Completing the square for a quartic single well

(a) A particle on the line has H = −d²/dx² + V with V = x⁴/4 + x²/4 + x/2 (ħ²/2m = 1). E₀ is its lowest energy. Bound E₀ from below by factorizing H, and from above by a trial state.
(b) As in (a), with V = x⁴/4 + 2x² + x/2.
(c) As in (a), with V = x⁴/4 + 4x² + x/2.

Bounds are rounded outwards (lower ones down, upper ones up). Gaps, and the percentages by which bounds miss, come from the rounded numbers as printed.

(a) For real W(x), integrating ‖ψ′ + Wψ‖² by parts gives H = A†A + U, with A = d/dx + W and U = V + W′ − W². As A†A ≥ 0, E₀ ≥ inf U, and a number lies under U if the difference can be written with no negative term.

With W = ax, U = x⁴/4 + (1/4 − a²)x² + x/2 + a, and inf U is largest near a = 0.616. For W = x/2,
  W′ = 1/2 and W² = x²/4
  U = x⁴/4 + x/2 + 1/2
  U − 1/5 = x⁴/4 + x/2 + 3/10 = (1/4)(x² − 2/3)² + (1/3)(x + 3/4)² + 1/720 ≥ 0
so E₀ ≥ 1/5 = 0.2.

With W = bx + a, U = x⁴/4 + (1/4 − b²)x² + (1/2 − 2ab)x + b − a², and inf U is largest near a = 0.313 and b = 0.799. For W = 4x/5 + 3/10,
  W′ = 4/5 and W² = 16x²/25 + 12x/25 + 9/100
  U = x⁴/4 − 39x²/100 + x/50 + 71/100
  U − 27/50 = x⁴/4 − 39x²/100 + x/50 + 17/100 = (1/4)(x² − 4/5)² + (1/100)(x + 1)² ≥ 0
so E₀ ≥ 27/50 = 0.54.

Upper bound. The mean energy of any trial state is at least E₀. Take ψ = φ = e^(−(x + 1/4)²/2), so that ψ′/φ = −x − 1/4. Averaging over the normalized φ², x is Gaussian with mean −1/4 and variance 1/2, so ⟨x⟩ = −1/4, ⟨x²⟩ = 9/16 and ⟨x⁴⟩ = 241/256. Then
  kinetic = ⟨x² + x/2 + 1/16⟩ = 9/16 − 1/8 + 1/16 = 1/2
  potential = ⟨x⁴/4 + x²/4 + x/2⟩ = 241/1024 + 9/64 − 1/8 = 257/1024
and E₀ ≤ 1/2 + 257/1024 = 769/1024 < 0.751.

So 0.540 ≤ E₀ ≤ 0.751, a gap of 23% of the zero-point energy (0.916). Numerically (uncertified) E₀ ≈ 0.7380. On the same scale the lower bounds 0.200 and 0.540 miss it by 59% and 22%, and the upper by 1.4%. In the numerical state, and for the last W, ⟨A†A⟩ makes up 19% of E₀ − 27/50 and ⟨U − 27/50⟩ the other 81%.

(b) With W = ax, U = x⁴/4 + (2 − a²)x² + x/2 + a, and inf U is largest near a = 1.33. For W = 4x/3,
  W′ = 4/3 and W² = 16x²/9
  U = x⁴/4 + 2x²/9 + x/2 + 4/3
  U − 9/8 = x⁴/4 + 2x²/9 + x/2 + 5/24 = (x + 2/3)²[(1/4)(x − 2/3)² + 19/54] + (5/54)(x + 1/6)² ≥ 0
so E₀ ≥ 9/8 = 1.125.

With W = bx + a, U = x⁴/4 + (2 − b²)x² + (1/2 − 2ab)x + b − a², and inf U is largest near a = 0.169 and b = 1.48. For W = 3x/2 + 1/6,
  W′ = 3/2 and W² = 9x²/4 + x/2 + 1/36
  U = x⁴/4 − x²/4 + 53/36
  U − 203/144 = x⁴/4 − x²/4 + 1/16 = (1/4)(x² − 1/2)² ≥ 0
so E₀ ≥ 203/144 > 1.409.

Upper bound. Take ψ = φ = e^(−4(x + 1/10)²/5), so that ψ′/φ = −8x/5 − 4/25. Averaging over the normalized φ², x is Gaussian with mean −1/10 and variance 5/16, so ⟨x⟩ = −1/10, ⟨x²⟩ = 129/400 and ⟨x⁴⟩ = 49891/160000. Then
  kinetic = ⟨64x²/25 + 64x/125 + 16/625⟩ = 516/625 − 32/625 + 16/625 = 4/5
  potential = ⟨x⁴/4 + 2x² + x/2⟩ = 49891/640000 + 129/200 − 1/20 = 430691/640000
and E₀ ≤ 4/5 + 430691/640000 < 1.473.

So 1.409 ≤ E₀ ≤ 1.473, a gap of 4.3% of the zero-point energy (1.50). Numerically (uncertified) E₀ ≈ 1.4715. On the same scale the lower bounds 1.125 and 1.409 miss it by 23% and 4.2%, and the upper by 0.10%. In the numerical state, and for the last W, ⟨A†A⟩ makes up 5% of E₀ − 203/144 and ⟨U − 203/144⟩ the other 95%.

(c) With W = ax, U = x⁴/4 + (4 − a²)x² + x/2 + a, and inf U is largest near a = 1.91. For W = 11x/6,
  W′ = 11/6 and W² = 121x²/36
  U = x⁴/4 + 23x²/36 + x/2 + 11/6
  U − 26/15 = x⁴/4 + 23x²/36 + x/2 + 1/10 = (5/8)(x + 2/5)² + x⁴/4 + x²/72 ≥ 0
so E₀ ≥ 26/15 > 1.7333.

With W = bx + a, U = x⁴/4 + (4 − b²)x² + (1/2 − 2ab)x + b − a², and inf U is largest near a = 0.123 and b = 2.03. For W = 81x/40 + 1/8,
  W′ = 81/40 and W² = 6561x²/1600 + 81x/160 + 1/64
  U = x⁴/4 − 161x²/1600 − x/160 + 643/320
  U − 255/128 = x⁴/4 − 161x²/1600 − x/160 + 11/640 = (x − 1/2)²[(1/4)(x + 1/2)² + 1/160] + 29x²/1600 ≥ 0
so E₀ ≥ 255/128 > 1.9921.

Upper bound. Take ψ = φ = e^(−25(x + 1/20)²/24), so that ψ′/φ = −25x/12 − 5/48. Averaging over the normalized φ², x is Gaussian with mean −1/20 and variance 6/25, so ⟨x⟩ = −1/20, ⟨x²⟩ = 97/400 and ⟨x⁴⟩ = 1129/6400. Then
  kinetic = ⟨625x²/144 + 125x/288 + 25/2304⟩ = 2425/2304 − 25/1152 + 25/2304 = 25/24
  potential = ⟨x⁴/4 + 4x² + x/2⟩ = 1129/25600 + 97/100 − 1/40 = 25321/25600
and E₀ ≤ 25/24 + 25321/25600 < 2.0308.

So 1.9921 ≤ E₀ ≤ 2.0308, a gap of 1.9% of the zero-point energy (2.05). Numerically (uncertified) E₀ ≈ 2.03023. On the same scale the lower bounds 1.7333 and 1.9921 miss it by 14% and 1.9%, and the upper by 0.028%. In the numerical state, and for the last W, ⟨A†A⟩ makes up 3% of E₀ − 255/128 and ⟨U − 255/128⟩ the other 97%.